LiB⁷⁺ at a bond length of 0.5, 4fσ state: a lower bound for an excited state, by cutting at its nodes

An electron moves around two fixed nuclei on the z axis: A, of charge 5, at z = −0.25, and B, of charge 3, at z = 0.25. The boron nucleus is A, not B. The electron's distances are a from A and b from B. In atomic units, without the constant Coulomb energy between A and B,
  H = −∇²/2 + V, with V = −5/a − 3/b.
Use the prolate spheroidal coordinates λ = 2(a + b) and μ = 2(a − b), and let p = λ² − μ², so that λ ≥ 1, −1 ≤ μ ≤ 1 and V = 8μ/p − 32λ/p. The eigenfunctions with angular momentum 0 about the axis can be taken to be a function of λ times a function of μ. E is the energy of the one with no nodes in λ and three nodes in μ, named here by its united-atom limit. Numerically, E ≈ −2.02466 (computed). The task is to prove E ≥ −2.03 without a basis set.

On functions of λ and μ, 0.125p(H + 2.03) acts as the sum of
  L = −(λ² − 1)∂²/∂λ² − 2λ∂/∂λ + 0.25375λ² − 4λ and
  M = −(1 − μ²)∂²/∂μ² + 2μ∂/∂μ + μ − 0.25375μ².
Let F be L's eigenvalue with no nodes, and G be M's with three nodes. If −2.03 is replaced by a higher energy, F + G falls, because p > 0, and it vanishes at E. So the claim is that F + G ≥ 0. Numerically F ≈ −11.8458 and G ≈ 11.8815, so the two lower bounds can afford to lose 0.0357 between them.

To bound an eigenvalue with n nodes, cut the range at any n points. Vanishing there is n conditions, so by the min–max principle the eigenvalue is at least the lowest of the pieces' own lowest eigenvalues, for functions that vanish at the cuts. Nothing is lost if the cuts are at the true nodes. By Barta's inequality, a piece's lowest eigenvalue is at least the infimum of w = Lφ/φ, or Mφ/φ, for any smooth φ that is positive inside it. Take φ to be exp(−S) times a factor that vanishes at the cuts, with separate coefficients in S on each piece. Each round works on one variable, and first tries moving its cuts, if any are free to move. If there are none, or that wins back too little of the loss, it adds a term instead. The terms to try are drawn at random from a short list, with some constants sized from the computed mean of λ. They are judged by the total over the pieces, since moving the cuts can share out a gain. Optimized values are only computed. The losses come from the printed numbers, as does the final percentage, which is rounded up.

λ needs no cut.
On λ ≥ 1, with φ = exp(−αλ),
  w = −α²(λ² − 1) + (2α − 4)λ + 0.25375λ².
The best choice is α ≈ 0.129, for which inf w ≈ −14.75.

First cut μ at the nodes of the united atom's spherical harmonic, μ = −0.77, 0 and 0.77.
On −1 ≤ μ ≤ −0.77, with φ = (−0.77 − μ) exp(−αμ),
  w = −α²(1 − μ²) + (1 − 2α)μ − 0.25375μ² − 2α(1 − μ²)/(−0.77 − μ) − 2μ/(−0.77 − μ).
The best choice is α ≈ 1.57, for which inf w ≈ 10.41.
On −0.77 ≤ μ ≤ 0, with φ = −μ(0.77 + μ) exp(−αμ),
  w = −α²(1 − μ²) + (1 − 2α)μ − 0.25375μ² + (−2 + 1.54μ + 6μ²)/(μ(0.77 + μ)) − 2α(1 − μ²)(−0.77 − 2μ)/(μ(0.77 + μ)).
The best choice is α ≈ 0.821, for which inf w ≈ 11.12.
On 0 ≤ μ ≤ 0.77, with φ = μ(0.77 − μ) exp(−αμ),
  w = −α²(1 − μ²) + (1 − 2α)μ − 0.25375μ² − (−2 − 1.54μ + 6μ²)/(μ(0.77 − μ)) + 2α(1 − μ²)(0.77 − 2μ)/(μ(0.77 − μ)).
The best choice is α ≈ −0.750, for which inf w ≈ 11.93.
On 0.77 ≤ μ ≤ 1, with φ = (μ − 0.77) exp(−αμ),
  w = −α²(1 − μ²) + (1 − 2α)μ − 0.25375μ² + 2α(1 − μ²)/(μ − 0.77) + 2μ/(μ − 0.77).
The best choice is α ≈ −1.52, for which inf w ≈ 12.28.

Round 1. The bounds lose 2.9 on F and 1.5 on G, so work on F. The best S is about 0.13λ, for which w is −4.1, −7.9, −12.8, −12.2 and 42.9 at λ = 1.2, 2.5, 5, 11.2 and 23.5. Try another term in S:
  term | inf w
  1/(10 + λ) | −12.5468
  1/(1 + λ) | −12.5809
  1/λ | −13.5970
  ln(λ) | −11.8593
  λ² | not tried, as it would send w to −∞ for large λ
Keep ln(λ), so that S = αλ + β ln(λ).

Round 2. The bounds lose 0.014 on F and 1.5 on G, so work on G. The lowest piece is −1 ≤ μ ≤ −0.77. A piece's level rises as it shrinks, so adjust the cuts numerically, towards equal bounds. Rounded, the new cuts are at μ = −0.788, −0.041 and 0.754, and inf w on the pieces is 11.46, 11.47, 11.45 and 11.47.

Round 3. The bounds lose 0.014 on F and 0.43 on G, so work on G. An attempt to move the cuts gains little. The piece whose bound is furthest below its own computed level is −0.041 ≤ μ ≤ 0.754, where the best S is about −0.67μ, for which w is 33.34, 12.81, 11.46, 11.83 and 13.99 at μ = 0, 0.17, 0.36, 0.53 and 0.69. Try another term in S:
  term | inf w on each piece
  1/(2 + μ) | 11.60, 11.75, 12.08, 11.64
  ln(1 + μ²) | 11.54, 11.99, 12.05, 11.55
  μ⁴ | 11.60, 11.66, 11.62, 11.61
  μ³ | 11.61, 11.76, 11.73, 11.62
  ln(2 − μ) | 11.62, 12.00, 11.80, 11.61
Keep ln(1 + μ²), which has the highest total, so that S = αμ + β ln(1 + μ²).

Round 4. The bounds lose 0.014 on F and 0.34 on G, so work on G. The lowest piece is −1 ≤ μ ≤ −0.788. A piece's level rises as it shrinks, so adjust the cuts numerically, towards equal bounds. Rounded, the new cuts are at μ = −0.7923, −0.0417 and 0.7595, and inf w on the pieces is 11.818, 11.818, 11.819 and 11.819.

Round 5. The bounds lose 0.014 on F and 0.064 on G, so work on G. An attempt to move the cuts gains little. The piece whose bound is furthest below its own computed level is 0.7595 ≤ μ ≤ 1, where the best S is about −10.368μ + 8.9 ln(1 + μ²), for which w is 13.147, 12.483, 11.985, 11.823 and 11.900 at μ = 0.77, 0.82, 0.88, 0.93 and 0.98. Try another term in S:
  term | inf w on each piece
  μ⁶ | 11.906, 11.842, 11.834, 11.907
  μ⁴ | 11.909, 11.845, 11.831, 11.911
  μ³ | 11.909, 11.840, 11.827, 11.912
  ln(2 + μ) | 11.908, 11.843, 11.830, 11.912
  μ² | 11.910, 11.840, 11.827, 11.912
Keep μ⁴, which has the highest total, so that S = αμ + β ln(1 + μ²) + γμ⁴.

Round 6. The bounds lose 0.014 on F and 0.051 on G, so work on G. The lowest piece is −0.0417 ≤ μ ≤ 0.7595. A piece's level rises as it shrinks, so adjust the cuts numerically, towards equal bounds. Rounded, the new cuts are at μ = −0.7917, −0.0415 and 0.7587, and inf w on the pieces is 11.8686, 11.8690, 11.8685 and 11.8706.

The bounds are now about −11.8593 and 11.8685, whose sum is safely positive. So it is enough to prove F ≥ −11.864 and G ≥ 11.864. On each piece, try subsets of the terms, and keep the fewest that leave room for rounding. Round their coefficients one at a time, optimizing the rest again. With these rounded coefficients, each piece's inequality is one for a polynomial on an interval, and is proved by Bernstein subdivision:
  λ ≥ 1: φ = exp(−S) with S = 0.5028λ − 2.94 ln(λ) gives w ≥ −11.864
  −1 ≤ μ ≤ −0.7917: φ = (−0.7917 − μ) exp(−S) with S = 6.928μ + 4.7 ln(1 + μ²) + 0.117μ⁴ gives w ≥ 11.864
  −0.7917 ≤ μ ≤ −0.0415: φ = (0.7917 + μ)(−0.0415 − μ) exp(−S) with S = 1.355μ + 0.51 ln(1 + μ²) + 0.035μ⁴ gives w ≥ 11.864
  −0.0415 ≤ μ ≤ 0.7587: φ = (0.7587 − μ)(0.0415 + μ) exp(−S) with S = −1.065μ + 0.49 ln(1 + μ²) + 0.03μ⁴ gives w ≥ 11.864
  0.7587 ≤ μ ≤ 1: φ = (μ − 0.7587) exp(−S) with S = −5.717μ + 3.9 ln(1 + μ²) + 0.1μ⁴ gives w ≥ 11.864
Hence F + G ≥ 0, and E ≥ −2.03, which is within 0.27% of the computed E.